A conformal image of the disc, of degree 3

The region is the image of |z| < 1 under f = z + 3z²/8 + z³/4. Bound the lowest eigenvalue λ of the continuum −∇² with a hard wall.

Bounds are rounded outwards (lower ones down, upper ones up). Gaps and percentages come from the printed bounds.

Here f′ = 1 + 3z/4 + 3z²/4. As (1 − z)f′ = 1 − z/4 − 3z³/4 has a positive real part, f is close-to-convex and so one-to-one (Kaplan). Pulled back to the disc, with z = r exp(iθ), the problem is −∇²ψ = λ|f′|²ψ. The area is π(1 + 9/32 + 3/16) ≤ 1.46875π, so with j = 2.4048255…, Faber–Krahn gives λ ≥ j²/1.46875 ≥ 3.937. The trial state 1 − r² gives λ ≤ 1/(1/6 + 3/128 + 3/320) ≤ 5.014. The torsion function solves −∇²w₁ = |f′|² term by term:

source | term of w₁ | ∫source×w₁/π
1 | (1 − r²)/4 | 41/256
9r²/16 | 9(1 − r⁴)/256 | 0.031018
9r⁴/16 | (1 − r⁶)/64 | 81/5120
3r/2 × cos θ | 3(r − r³)/16 × cos θ | 33/1024
9r³/8 × cos θ | 3(r − r⁵)/64 × cos θ | 63/5120
3r²/2 × cos 2θ | (r² − r⁴)/8 × cos 2θ | 1/128

The last column adds up to m₁ ≤ 0.25934. The disc with the same torsional rigidity πm₁ has a lower level (Kohler-Jobin), so λ ≥ j²/√(8m₁) ≥ 4.0150. Iterate −∇²wₙ₊₁ = |f′|²wₙ exactly, with mₙ = ∫|f′|²wₙ/π and m₀ = area/π. Then wₙ has the energy m₂ₙ₋₁/m₂ₙ, an upper bound, and the variance m₂ₙ₋₂/m₂ₙ − (m₂ₙ₋₁/m₂ₙ)². From below, Payne–Rayner's (∫ψ)² ≥ (4π/λ)∫ψ² gives λ²ⁿ⁺¹ ≥ 4/m₂ₙ, and Temple can use λ₂ ≥ 7.87, twice Faber–Krahn's bound (Krahn–Szegő).

n | m₂ₙ₋₁ | m₂ₙ | variance | Payne–Rayner | Temple | upper | Temple's gap/upper | time so far
1 | 0.2593384 | 0.06159506 | 6.12 | 4.0194 | 2.538 | 4.211 | 40% | <1 ms
2 | 0.01511493 | 0.003729065 | 0.089 | 4.0373 | 4.030 | 4.054 | 0.59% | 4 ms
3 | 0.0009209186 | 0.0002274700 | 0.00308 | 4.0406 | 4.04772 | 4.04853 | 0.020% | 10 ms

The best mixtures of the first two, three and four iterates put λ in [4.038, 4.050], [4.048314, 4.048346] and [4.048343, 4.048344]. Against the last upper bound, Faber–Krahn is 2.8% too low, and Kohler-Jobin 0.82%.